A quantum Hall bilayer at total filling 4/5 of the n = 1 Landau level, with bare Coulomb repulsion

Spin-polarized electrons, half in each of two infinite planes, are confined to the n = 1 Landau level, at total filling ν = 4/5, with no tunnelling. Lengths are in magnetic lengths ℓ, and energies in e²/ℓ. The pair potential is v(r) = 1/r, with transform v̂(k) = 2π/k. The level's form factor is F = 1 − (1/2)x, with x = k². Between the layers it is v_o = v(√(r² + d²)), for separations d = 0.2, 0.6 and 2. We bound ε, the least interaction energy per particle less the uniform mean field, in this projected model.

Bounds are rounded outwards: lower ones and their terms down, and upper ones (the trial states' energies) up. Gaps and percentages come from the printed numbers.

A particle has on average aₘ ≥ 0 partners of relative angular momentum m in its own layer, and bₘ ≥ 0 in the other. The guiding centres Rⱼ have three nonnegative structure factors s = ⟨|Σⱼσⱼ exp(ik·Rⱼ)|²⟩/N, averaged over angles. In s₊, σ = 1 and the mean density's peak is removed; in s₋, σ = ±1 by layer; and in sₓ, σ flips the layer. With [f] = ∫s f exp(−x/2) dx, x = k² and Laguerre's Lₘ(x),

aₘ = 4/5 − 2(−1)ᵐ + ([Lₘ]₊ + [Lₘ]₋)/2, bₘ = 4/5 + ([Lₘ]₊ − [Lₘ]₋)/2, [Lₘ]ₓ = (−1)ᵐ(2 − bₘ).

The last relation holds because swapping a pair's labels is, by the statistics, swapping its positions. Likewise aₘ = 0 for even m. With U_± = F²(v̂ ± v̂_o)/(8π), ε = ε₀ + ([U₊]₊ + [U₋]₋)/2, where ε₀ = −½∫(U₊ + U₋) exp(−x/2) dx = −0.47000, rounded down. Since s ≥ 0, any W ≤ U has [W] ≤ [U], and any Y ≥ 0 has [Y] ≥ 0. A certificate is a W whose moment the constraints bound from below. Interval arithmetic proves each inequality for all x > 0.

d = 0.2.
W₊ = 0.0607L₀ + 0.0595L₂ + 0.0042L₃ = 0.1244 − 0.1316x + 0.0721x²/2 − 0.0042x³/6 ≤ U₊
W₋ = 0.0195L₀ + 0.0196L₂ + 0.0008L₃ = 0.0399 − 0.0416x + 0.022x²/2 − 0.0008x³/6 ≤ U₋
Y = 0.0001L₀ ≥ 0

x | 0.5 | 1 | 2 | 2.9 | 4 | 9 | 18.4
U₊ | 0.3715 | 0.1137 | 0 | 0.0509 | 0.2088 | 1.581 | 5.581
W₊ | 0.0675 | 0.0282 | −0.0002 | 0.0289 | 0.1300 | 1.350 | 5.547
U₋ | 0.0262 | 0.0113 | 0 | 0.0086 | 0.0412 | 0.4606 | 2.257
W₋ | 0.0218 | 0.0092 | −0.0004 | 0.0085 | 0.0410 | 0.4593 | 2.168
Y | 0.0001 | 0.0001 | 0.0001 | 0.0001 | 0.0001 | 0.0001 | 0.0001

So [W₊]₊ + [W₋]₋ − [Y]ₓ = 0.3084 − 0.2488ν + 0.0413b₀ + 0.0399b₂ + 0.005a₃ + 0.0034b₃, and ε ≥ −0.47000 + 0.05468 = −0.41532.

d = 0.6.
W₊ = 0.047L₀ + 0.046L₂ + 0.0035L₃ = 0.0965 − 0.1025x + 0.0565x²/2 − 0.0035x³/6 ≤ U₊
W₋ = 0.038L₀ + 0.038L₂ + 0.0035L₃ = 0.0795 − 0.0865x + 0.0485x²/2 − 0.0035x³/6 ≤ U₋

x | 0.5 | 1 | 2 | 2.6 | 4 | 8.5 | 16.9
U₊ | 0.3290 | 0.0968 | 0 | 0.0193 | 0.1626 | 1.063 | 3.662
W₊ | 0.0522 | 0.0217 | −0.0002 | 0.0107 | 0.1012 | 0.9081 | 3.617
U₋ | 0.0688 | 0.0282 | 0 | 0.0087 | 0.0874 | 0.7482 | 3.089
W₋ | 0.0422 | 0.0167 | −0.0012 | 0.0083 | 0.0842 | 0.7381 | 2.728

So [W₊]₊ + [W₋]₋ = 0.324 − 0.193ν + 0.009b₀ + 0.008b₂ + 0.007a₃, and ε ≥ −0.47000 + 0.08480 = −0.38520.

d = 2.
W₊ = 0.0492L₀ − 0.00005L₁ + 0.04785L₂ + 0.00595L₃ = 0.10295 − 0.1135x + 0.0657x²/2 − 0.00595x³/6 ≤ U₊
W₋ = 0.049L₀ + 0.00005L₁ + 0.04785L₂ + 0.00605L₃ = 0.10295 − 0.1139x + 0.066x²/2 − 0.00605x³/6 ≤ U₋
Y = 0.0002L₀ − 0.0001L₁ + 0.0001L₂ − 0.0001L₃ = 0.0001 + 0.0002x − 0.0002x²/2 + 0.0001x³/6 ≥ 0

x | 0.5 | 1 | 2.2 | 4 | 9.2 | 9.5 | 15
U₊ | 0.2472 | 0.0710 | 0.0018 | 0.1273 | 1.071 | 1.143 | 2.728
W₊ | 0.0543 | 0.0213 | 0.0017 | 0.1111 | 1.067 | 1.139 | 2.445
U₋ | 0.1505 | 0.0540 | 0.0016 | 0.1227 | 1.066 | 1.138 | 2.726
W₋ | 0.0541 | 0.0210 | 0.0014 | 0.1108 | 1.063 | 1.135 | 2.416
Y | 0.0002 | 0.0002 | 0.0002 | 0.0004 | 0.0065 | 0.0073 | 0.0369

So [W₊]₊ + [W₋]₋ − [Y]ₓ = 0.3628 − 0.2059ν + 0.0004b₀ + 0.0001b₂ + 0.012a₃, and ε ≥ −0.47000 + 0.09904 = −0.37096.

Upper bounds come from Hartree–Fock states. In a coherent one every electron is in the layers' even superposition, and in a staggered one each layer has its own shifted copy of the pattern.

State | d = 0.2 | d = 0.6 | d = 2
coherent uniform occupation | −0.3433 | −0.3056 | −0.2568
coherent stripes | −0.3831 (period 5.4) | −0.3441 (period 5.5) | −0.2904 (period 5.6)
coherent triangular Wigner crystal | −0.3917 (of holes) | −0.3522 (of holes) | −0.2969 (of holes)
coherent triangular crystal of 2-particle bubbles | −0.3790 (of holes) | −0.3406 (of holes) | −0.2886 (of holes)
staggered stripes | −0.3690 (period 12.9) | −0.3313 (period 7.4) | −0.3236 (period 5.1)
staggered triangular Wigner crystal | −0.3287 | −0.3276 | −0.3264
staggered square Wigner crystal | −0.3275 | −0.3279 | −0.3280
staggered square crystal of 2-particle bubbles | −0.3396 | −0.3352 | −0.3297

Optimized lower bounds follow, first from the pair constraints up to a given m, and last with one group of them left out.

Constraints | d = 0.2 | d = 0.6 | d = 2 | Time
s ≥ 0 alone | −0.4700 | −0.4700 | −0.4700 | –
m ≤ 1 | −0.4700 | −0.4700 | −0.4700 | 0.07 s
m ≤ 3 | −0.4150 | −0.3838 | −0.3703 | 0.1 s
m ≤ 5 | −0.4125 | −0.3833 | −0.3701 | 0.2 s
m ≤ 7 | −0.4118 | −0.3822 | −0.3698 | 0.2 s
m ≤ 11 | −0.4115 | −0.3818 | −0.3695 | 0.3 s
m ≤ 15 | −0.4114 | −0.3818 | −0.3694 | 0.5 s
m ≤ 19 | −0.4114 | −0.3818 | −0.3694 | 0.6 s
m ≤ 19 without the statistics' zeros | −0.4129 | −0.3827 | −0.3697 | –
m ≤ 18 without aₘ ≥ 0 | −0.4114 | −0.3838 | −0.3746 | –
m ≤ 19 without bₘ ≥ 0 | −0.4248 | −0.3856 | −0.3695 | –
m ≤ 19 without sₓ ≥ 0 | −0.4115 | −0.3818 | −0.3694 | –

With gaps relative to the best trial energy:
At d = 0.2, −0.4114 ≤ ε ≤ −0.3917 (5.0%).
At d = 0.6, −0.3818 ≤ ε ≤ −0.3522 (8.4%).
At d = 2, −0.3694 ≤ ε ≤ −0.3297 (12%).

The first amplitudes at the relaxations' optima are uncertified, and 0 means under 0.0005.

m | 0 | 1 | 2 | 3 | 4 | 5 | 6 | 7
pseudopotential Vₘ in a layer | 0.609 | 0.415 | 0.450 | 0.315 | 0.264 | 0.232 | 0.210 | 0.194
d = 0.2, Vₘ across | 0.563 | 0.411 | 0.408 | 0.312 | 0.263 | 0.232 | 0.210 | 0.193
d = 0.2, aₘ | 0 | 1.32 | 0 | 0.06 | 0 | 0.87 | 0 | 4.92
d = 0.2, bₘ | 0 | 1.75 | 0 | 1.09 | 3.54 | 0 | 0 | 0
d = 0.6, Vₘ across | 0.487 | 0.387 | 0.354 | 0.296 | 0.256 | 0.228 | 0.207 | 0.192
d = 0.6, aₘ | 0 | 0.74 | 0 | 0 | 0 | 4.35 | 0 | 2.26
d = 0.6, bₘ | 0 | 2.27 | 0 | 2.09 | 0.60 | 0 | 0 | 0
d = 2, Vₘ across | 0.323 | 0.287 | 0.260 | 0.237 | 0.217 | 0.201 | 0.187 | 0.176
d = 2, aₘ | 0 | 0.64 | 0 | 0 | 0 | 5.17 | 0 | 1.62
d = 2, bₘ | 0.28 | 1.90 | 0 | 1.75 | 0.86 | 0 | 0 | 0